Which occupied and virtual blocks of T1 and T2 matter: one C–S σ bond and two lone pairs of the thiocyanate ion with its C–S bond stretched to 2.80 Å

The thiocyanate ion (CNS⁻, SMILES N#C[S-]), with its C–S bond stretched from 1.62 to 2.80 Å. It lies along z. We keep 6 electrons in 7 localized RHF/6-31G orbitals, and freeze the other 24. Filled in the mean field: 1 = σ(C–S), 2 = px(S), 3 = py(S). Empty: 4 = σ*(C–S), 5 = outer py(S), 6 = outer px(S), 7 = outer σ(C–S). Outer orbitals lie beyond the valence shells.

H = Σ h_pq E_pq + ½ Σ (pq|rs)(E_pq E_rs − δ_qr E_ps), where E_pq = a_p†a_q + b_p†b_q, and a and b annihilate up and down electrons. Our bounds are for this finite model, defined by these rounded integrals, with h_pq = h_qp, (pq|rs) = (qp|rs) = (rs|pq) and all others zero. Repulsion integrals under 2 were replaced by their mean field. All energies are in millihartree.
h11 = −1771, h22 = −1921, h33 = −1921, h44 = −1904, h55 = −1067, h66 = −1067, h77 = −801, h14 = 128, h17 = 93, h26 = 303, h35 = 303, h47 = −100
(11|11) = 548, (11|22) = 234, (11|33) = 234, (11|44) = 320, (11|55) = 215, (11|66) = 215, (11|77) = 492, (22|22) = 462, (22|33) = 411, (22|44) = 393, (22|55) = 340, (22|66) = 374, (22|77) = 242, (33|33) = 462, (33|44) = 393, (33|55) = 374, (33|66) = 340, (33|77) = 242, (44|44) = 435, (44|55) = 327, (44|66) = 327, (44|77) = 313, (55|55) = 329, (55|66) = 297, (55|77) = 222, (66|66) = 329, (66|77) = 222, (77|77) = 466
(12|12) = 4, (13|13) = 4, (14|14) = 77, (15|15) = 2, (16|16) = 2, (17|17) = 88, (23|23) = 26, (24|24) = 23, (25|25) = 9, (26|26) = 68, (27|27) = 4, (34|34) = 23, (35|35) = 68, (36|36) = 9, (37|37) = 4, (45|45) = 8, (46|46) = 8, (47|47) = 47, (56|56) = 16, (57|57) = 8, (67|67) = 8
(11|14) = 114, (11|17) = −93, (11|26) = −18, (11|35) = −18, (11|47) = −87, (22|14) = −65, (22|26) = −99, (22|35) = −87, (22|47) = 46, (33|14) = −65, (33|26) = −87, (33|35) = −99, (33|47) = 46, (44|14) = −41, (44|17) = −28, (44|26) = −83, (44|35) = −83, (44|47) = 27, (55|14) = −46, (55|26) = −60, (55|35) = −63, (55|47) = 33, (66|14) = −46, (66|26) = −63, (66|35) = −60, (66|47) = 33, (77|14) = 90, (77|17) = −81, (77|26) = −22, (77|35) = −22, (77|47) = −74
(12|24) = −8, (12|46) = 2, (12|67) = 3, (13|34) = −8, (13|45) = 2, (13|57) = 3, (14|17) = −51, (14|26) = 24, (14|35) = 24, (14|47) = −55, (15|45) = −2, (16|46) = −2, (17|26) = 4, (17|35) = 4, (17|47) = 41, (23|25) = −6, (23|36) = −6, (23|56) = 17, (24|27) = 5, (24|46) = −8, (24|67) = −6, (25|36) = 9, (26|35) = 50, (26|47) = −21, (27|46) = −3, (34|37) = 5, (34|45) = −8, (34|57) = −6, (35|47) = −21, (37|45) = −3, (45|57) = 3, (46|67) = 3

We want the energy E of the lowest singlet to within 0.3, using only some blocks of the three-index conditions. A block takes each factor from one class of the mean field's orbitals: occupied (o), {1,2,3}; virtual (v), {4,5,6,7}. The variational 2-RDM (two-electron reduced density matrix) lower bound, or bootstrap, is a semidefinite program. Its unknowns are the one- and two-body moments (expectation values), and it minimizes ⟨H⟩ under conditions that the true state meets. The moments that it finds, the minimizer, need not be those of any state. They can be taken real, and averaged over spin rotations and the changes of orbitals' signs that leave H unchanged. We start with the sum rules ⟨N⟩ = 6, ⟨E_pq N⟩ = 6⟨E_pq⟩ and ⟨S²⟩ = 0, and with ⟨O†O⟩ ≥ 0 for every O that removes two electrons (the P condition), adds two (Q) or moves one (G). At each step we try further conditions, shortlist them, and from that list keep the cheapest that meets the target, or else the cheapest that gains at least half as much as the best. A new block can be a matrix of its own, or share one with other blocks, which adds the entries between them. If it joins the last matrix that we kept, we count only the rise in cost.

For orbital 1, say, α1 = a1†a1, β1 = b1†b1, α1′ = 1 − α1, n1 = E11, m1 = 2 − n1, S1 is its spin, and z1 and d1 project on zero and double occupation. A configuration lists the number of electrons in each orbital. The upper bound comes from a trial state, here the lowest singlet eigenvector, at −6347.034. Its main configurations, with their weights rounded down, are 2220000 92.8%, 0222000 1.4%, 2202000 1.4%, 2022000 1.4%, 1221000 0.71%, 0221001 0.45%. Numbers are computed in floating point unless they are called proved. Proved bounds are rounded outwards. Unproved energies and gains can be off by 1 in their last digit, as we round them so that they add up. Working uses the printed numbers, an expectation value given without working uses the unrounded moments, and a 0 may be a small number rounded.

Step 1. P, Q and G give −6348.834, which leaves a gap of 1.800. We show a few of the moments, rounded, in units of 10⁻⁴. We mostly pick ones that differ a lot from the trial state's, or that a test below depends on.
moment | meaning | trial state | minimizer
d7 | outer σ(C–S) doubly occupied | 16 | 23
m1m2 | holes in σ(C–S) times holes in px(S) | 36 | 148
m1m3 | holes in σ(C–S) times holes in py(S) | 36 | 148
m1n4 | holes in σ(C–S) times electrons in σ*(C–S) | 826 | 887
m1n7 | holes in σ(C–S) times electrons in outer σ(C–S) | 160 | 171
S4·S7 | spin correlation of σ*(C–S) and outer σ(C–S) | −41 | −46
E62² | a pair from px(S) to outer px(S) | −956 | −1131
Against the trial state, the minimizer changes the terms of H that move no electrons by +2.47. Among the others, it saves most on moving a pair from px(S) to outer px(S) (−1.19), then a pair from py(S) to outer py(S) (−1.19), then a pair from σ(C–S) to outer σ(C–S) (−0.70).
With K = n4 + n5 + n6 + n7 electrons excited, ⟨K(K − 1)⟩/⟨K⟩ would be 1 for double excitations alone. It is 0.99 in the trial state and 1.25 in the minimizer, whose excitations come in larger bunches.

To find the numbered tests, we scan thousands of simple three-index inequalities at the minimizer, and pick a few that it breaks, favouring short ones with a large estimated gain.

Erdahl's T2 condition is ⟨O†O + OO†⟩ ≥ 0 for any sum O of products of a creator followed by two annihilators. The three-body terms cancel.
(1) This tests the amplitude for moving an electron from σ*(C–S) to outer σ(C–S) with the T2 operators u = b7†a4a7 and v = b1†a1a7, writing (u,v) for ⟨u†v + vu†⟩.
(u,u) = ⟨α4α7β7′ + α4′α7′β7⟩ = ⟨½ n7 − d7 + ⅔ S4·S7⟩ = ½(95) − 23 + ⅔(−46) ≈ −6.2, which is already impossible
(v,v) = ⟨α1β1′α7 + α1′β1α7′⟩ = ⟨½ m1 − z1 + ⅔ S1·S7⟩ = ½(558) − 221 + ⅔(−4) ≈ 55
(u,v) = ⟨−a1†b7†b1a4⟩ = ⟨⅙ E74m1 − ⅓ E71E14⟩ = ⅙(−296) − ⅓(−108) ≈ −13.3
For O = 4u + v, (O,O) = 16(−6.2) + 55 + 8(−13.3) ≈ −151, which is impossible. The trial state gives 3.5.

T1 is like T2, but for products of three annihilators.
(2) This tests the spins and occupations of σ(C–S), σ*(C–S) and outer σ(C–S) with the T1 operators u = a1a4b7, v = a1b4a7 and w = b1a4a7.
(u,u) = ⟨α1α4β7 + α1′α4′β7′⟩ = ⟨½ m1 − ¼ m1n4 − ¼ m1n7 + ¼ n4n7 + ⅓ S1·S4 − ⅓ S1·S7 − ⅓ S4·S7⟩ = ½(558) − ¼(887) − ¼(171) + ¼(64) + ⅓(−78) − ⅓(−4) − ⅓(−46) ≈ 21.2
(v,v) = ⟨α1β4α7 + α1′β4′α7′⟩ = ⟨½ m1 − ¼ m1n4 − ¼ m1n7 + ¼ n4n7 − ⅓ S1·S4 + ⅓ S1·S7 − ⅓ S4·S7⟩ = ½(558) − ¼(887) − ¼(171) + ¼(64) − ⅓(−78) + ⅓(−4) − ⅓(−46) = 70.5
(w,w) = ⟨β1α4α7 + β1′α4′α7′⟩ = ⟨½ m1 − ¼ m1n4 − ¼ m1n7 + ¼ n4n7 − ⅓ S1·S4 − ⅓ S1·S7 + ⅓ S4·S7⟩ = ½(558) − ¼(887) − ¼(171) + ¼(64) − ⅓(−78) − ⅓(−4) + ⅓(−46) = 42.5
(u,v) = ⟨−a4†b7†b4a7⟩ = ⟨⅔ S4·S7⟩ = ⅔(−46) ≈ −31
(u,w) = ⟨−a1†b7†b1a7⟩ = ⟨⅔ S1·S7⟩ = ⅔(−4) ≈ −2.7
(v,w) = ⟨−a1†b4†b1a4⟩ = ⟨⅔ S1·S4⟩ = ⅔(−78) = −52
For O = u + v + w, (O,O) = 21.2 + 70.5 + 42.5 + 2(−31) + 2(−2.7) + 2(−52) ≈ −37, which is impossible. The trial state gives 0.3.

A condition's cost is its number of Lagrange multipliers: one for an equation or inequality, and r(r + 1)/2 for each spin block with r rows, which makes 3724 for P, Q and G. Its least eigenvalue is that of its matrix at the current minimizer, in the moments' units, with a row for each distinct product of operators. Its gain is the rise in the bound when we add it and solve again.
condition | cost | least eigenvalue | gain
T1 on ooo | 37 | 9308 | 0.000
T1 on oov | 744 | −8.1 | 0.254
T1 on ovv | 1347 | −12 | 0.314
T1 on vvv | 220 | 9273 | 0.000
T2 on o†oo | 423 | 21 | 0.000
T2 on o†ov | 3294 | −5.8 | 0.046
T2 on o†vv | 1347 | 9307 | 0.000
T2 on v†oo | 744 | 9294 | 0.000
T2 on v†ov | 5832 | −10 | 0.128
T2 on v†vv | 2380 | −8.7 | 0.117
We keep T1 on oov, and the gap falls to 1.546.

Step 2.
moment | meaning | trial state | minimizer
d7 | outer σ(C–S) doubly occupied | 16 | 23
m1m2 | holes in σ(C–S) times holes in px(S) | 36 | 167
m1m3 | holes in σ(C–S) times holes in py(S) | 36 | 167
S4·S7 | spin correlation of σ*(C–S) and outer σ(C–S) | −41 | −44
E62² | a pair from px(S) to outer px(S) | −956 | −1088
⟨K(K − 1)⟩/⟨K⟩ is 1.33, against 0.99 in the trial state.

(3) This tests the amplitude for moving an electron from σ*(C–S) to outer σ(C–S) with the T2 operators u = b7†a4a7, v = b1†a1a7 and w = b5†a4a5.
(u,u) = ⟨α4α7β7′ + α4′α7′β7⟩ = ⟨½ n7 − d7 + ⅔ S4·S7⟩ = ½(94) − 23 + ⅔(−44) ≈ −5.3, which is already impossible
(v,v) = ⟨α1β1′α7 + α1′β1α7′⟩ = ⟨½ m1 − z1 + ⅔ S1·S7⟩ = ½(563) − 221 + ⅔(−4) ≈ 58
(w,w) = ⟨α4α5β5′ + α4′α5′β5⟩ = ⟨½ n5 − d5 + ⅔ S4·S5⟩ = ½(123) − 31 + ⅔(−17) ≈ 19.2
(u,v) = ⟨−a1†b7†b1a4⟩ = ⟨⅙ E74m1 − ⅓ E71E14⟩ = ⅙(−292) − ⅓(−106) ≈ −13.3
(u,w) = ⟨−a5†b7†b5a7⟩ = ⟨⅔ S5·S7⟩ = ⅔(7) ≈ 4.7
(v,w) = 0
For O = 5u + v − w, (O,O) = 25(−5.3) + 58 + 19.2 + 10(−13.3) − 10(4.7) − 2(0) ≈ −235, which is impossible. The trial state gives 31.

From here on we list a block on its own only if its least eigenvalue is negative, and among the six lowest for single blocks. We try only a few shared matrices: up to five that add a block to the last matrix that we kept and, from step 3, up to two that pair new blocks of the other type, T1 or T2. Where there are more to choose from, we compare their least eigenvalues, and favour low ones. We solve with 12 conditions, and list 7.
condition | cost | least eigenvalue | gain
T1 on ovv | 1347 | −3.8 | 0.095
T2 on o†ov | 3294 | −3.1 | 0.023
T2 on v†ov | 5832 | −8.2 | 0.186
T2 on v†vv | 2380 | −8.8 | 0.116
T1 on oov and ooo in one matrix | 337 | −13 | 0.036
T1 on oov and ovv in one matrix | 3291 | −16 | 0.238
T1 on oov and vvv in one matrix | 988 | −15 | 0.056
The last addition has raised the gain of T2 on v†ov from 0.128 to 0.186. We keep T1 on oov and ovv in one matrix, and the gap falls to 1.308.

Step 3.
moment | meaning | trial state | minimizer
m1m2 | holes in σ(C–S) times holes in px(S) | 36 | 160
m1m3 | holes in σ(C–S) times holes in py(S) | 36 | 160
m3n5 | holes in py(S) times electrons in outer py(S) | 156 | 180
n5n6 | electrons in outer py(S) times electrons in outer px(S) | 37 | 49
E71² | a pair from σ(C–S) to outer σ(C–S) | −769 | −850
⟨K(K − 1)⟩/⟨K⟩ is 1.31, against 0.99 in the trial state.

(4) This tests a diagonal element of T2 on py(S), outer py(S) and outer px(S), with u = b6†a3a5.
(u,u) = ⟨α3α5β6′ + α3′α5′β6⟩ = ⟨½ n5 − ¼ m3n5 + ¼ m3n6 − ¼ n5n6 + ⅓ S3·S5 + ⅓ S3·S6 + ⅓ S5·S6⟩ = ½(119) − ¼(180) + ¼(42) − ¼(49) + ⅓(−44) + ⅓(9) + ⅓(−14) ≈ −3.6, which is impossible. The trial state gives 1.4.

We solve with 12 conditions, and list 6.
condition | cost | least eigenvalue | gain
T2 on v†ov | 5832 | −8.3 | 0.205
T2 on v†vv | 2380 | −8.8 | 0.102
T1 on oov, ovv and ooo in one matrix | 739 | −32 | 0.248
T1 on oov, ovv and vvv in one matrix | 2020 | −21 | 0.347
T2 on o†vv and v†ov in one matrix | 12651 | −17 | 0.281
T2 on o†ov and v†vv in one matrix | 11146 | −13 | 0.135
We keep T1 on oov, ovv and ooo in one matrix, and the gap falls to 1.060.

Step 4. The unit is now 10⁻⁵.
moment | meaning | trial state | minimizer
d5 | outer py(S) doubly occupied | 240 | 295
n4 | electrons in σ*(C–S) | 10644 | 11745
S1·S2 | spin correlation of σ(C–S) and px(S) | −17 | −138
E71² | a pair from σ(C–S) to outer σ(C–S) | −7693 | −8405
E32E65 | electrons from px(S) to py(S) and from outer py(S) to outer px(S) | −1052 | −1221
Against the trial state, the minimizer changes the terms of H that move no electrons by +1.92. Among the others, it saves most on moving a pair from σ(C–S) to outer σ(C–S) (−0.63), then a pair from px(S) to outer px(S) (−0.61), then a pair from py(S) to outer py(S) (−0.61).

(5) This tests the amplitude for moving two electrons from px(S) and outer py(S) to py(S) and outer px(S) with the T2 operators u = b5†a2a5 and v = b5†a3a6.
(u,u) = ⟨α2α5β5′ + α2′α5′β5⟩ = ⟨½ n5 − d5 + ⅔ S2·S5⟩ = ½(1168) − 295 + ⅔(44) ≈ 318
(v,v) = ⟨α3β5′α6 + α3′β5α6′⟩ = ⟨½ n6 + ¼ m3n5 − ¼ m3n6 − ¼ n5n6 + ⅓ S3·S5 + ⅓ S3·S6 + ⅓ S5·S6⟩ = ½(1168) + ¼(1760) − ¼(420) − ¼(389) + ⅓(−431) + ⅓(44) + ⅓(−107) ≈ 657
(u,v) = ⟨a3†a6†a5a2⟩ = ⟨⅙ E32E65 − ⅙ E62E35⟩ = ⅙(−1221) − ⅙(1739) ≈ −493
For O = 4u + 3v, (O,O) = 16(318) + 9(657) + 24(−493) = −831, which is impossible. The trial state gives 234.

We solve with 10 conditions, and list 5.
condition | cost | least eigenvalue | gain
T2 on v†ov | 5832 | −47 | 0.212
T2 on v†vv | 2380 | −40 | 0.037
T1 on oov, ovv, ooo and vvv in one matrix | 2184 | −112 | 0.260
T2 on o†ov and v†vv in one matrix | 11146 | −63 | 0.064
T2 on o†oo and v†ov in one matrix | 9279 | −49 | 0.213
We keep T1 on oov, ovv, ooo and vvv in one matrix, and the gap falls to 0.800.

Step 5. The unit is now 10⁻⁴.
moment | meaning | trial state | minimizer
d4 | σ*(C–S) doubly occupied | 447 | 488
d7 | outer σ(C–S) doubly occupied | 16 | 20
n4 | electrons in σ*(C–S) | 1064 | 1150
m2n4 | holes in px(S) times electrons in σ*(C–S) | 630 | 733
E62² | a pair from px(S) to outer px(S) | −956 | −1037

(6) This tests the amplitude for moving an electron from σ*(C–S) to outer σ(C–S) with the T2 operators u = b7†a4a7 and v = b4†a4a7.
(u,u) = ⟨α4α7β7′ + α4′α7′β7⟩ = ⟨½ n7 − d7 + ⅔ S4·S7⟩ = ½(92) − 20 + ⅔(−41) ≈ −1.3, which is already impossible
(v,v) = ⟨α4β4′α7 + α4′β4α7′⟩ = ⟨½ n4 − d4 + ⅔ S4·S7⟩ = ½(1150) − 488 + ⅔(−41) ≈ 60
(u,v) = ⟨b7†b4 − b7†b4α4 − b7†b4α7⟩ = ⟨½ E74 − ½ E74n7 − ½ n4E74⟩ = ½(−59) − ½(−33) − ½(−45) = 9.5
For O = 6u − v, (O,O) = 36(−1.3) + 60 − 12(9.5) ≈ −101, which is impossible. The trial state gives 2.7.

We solve with 8 conditions, and list 5.
condition | cost | least eigenvalue | gain
T2 on o†ov | 3294 | −0.22 | 0.000
T2 on v†ov | 5832 | −3.8 | 0.176
T2 on v†vv | 2380 | −2.8 | 0.033
T2 on o†ov and v†vv in one matrix | 11146 | −4.6 | 0.067
T2 on o†oo and v†ov in one matrix | 9279 | −3.9 | 0.177
We keep T2 on v†ov, and the gap falls to 0.624.

In one more step we solve with 10 conditions, but the one that we would keep narrows the gap by only 2%. We stop without it.

T2′ extends T2 by letting each of its two squares add its own single annihilators, on any of the same orbitals, to O.
These five additions cost 12790, and fall short of the target. Leaving out each matrix in turn would lose 1.048 and 0.176. For comparison, P, Q and G would leave 0.800 with all of T1 at a cost of 6958, or 0.086 with all of T2′ at a cost of 74781.

For the conditions that we kept, the Lagrange multipliers write H as a constant plus terms with nonnegative expectation values (a sum-of-squares certificate, too long to print). Rounding them and the trial state, checking in exact arithmetic and rounding the result outwards proves −6347.658 ≤ E ≤ −6347.033.
Evaluating the certificate in the trial state shows where the remaining gap is, rounded so as to add up: 0.062 in P, 0.311 in G, 0.212 in T1 on oov, ovv, ooo and vvv in one matrix and 0.039 in T2 on v†ov. The other condition has under 0.001.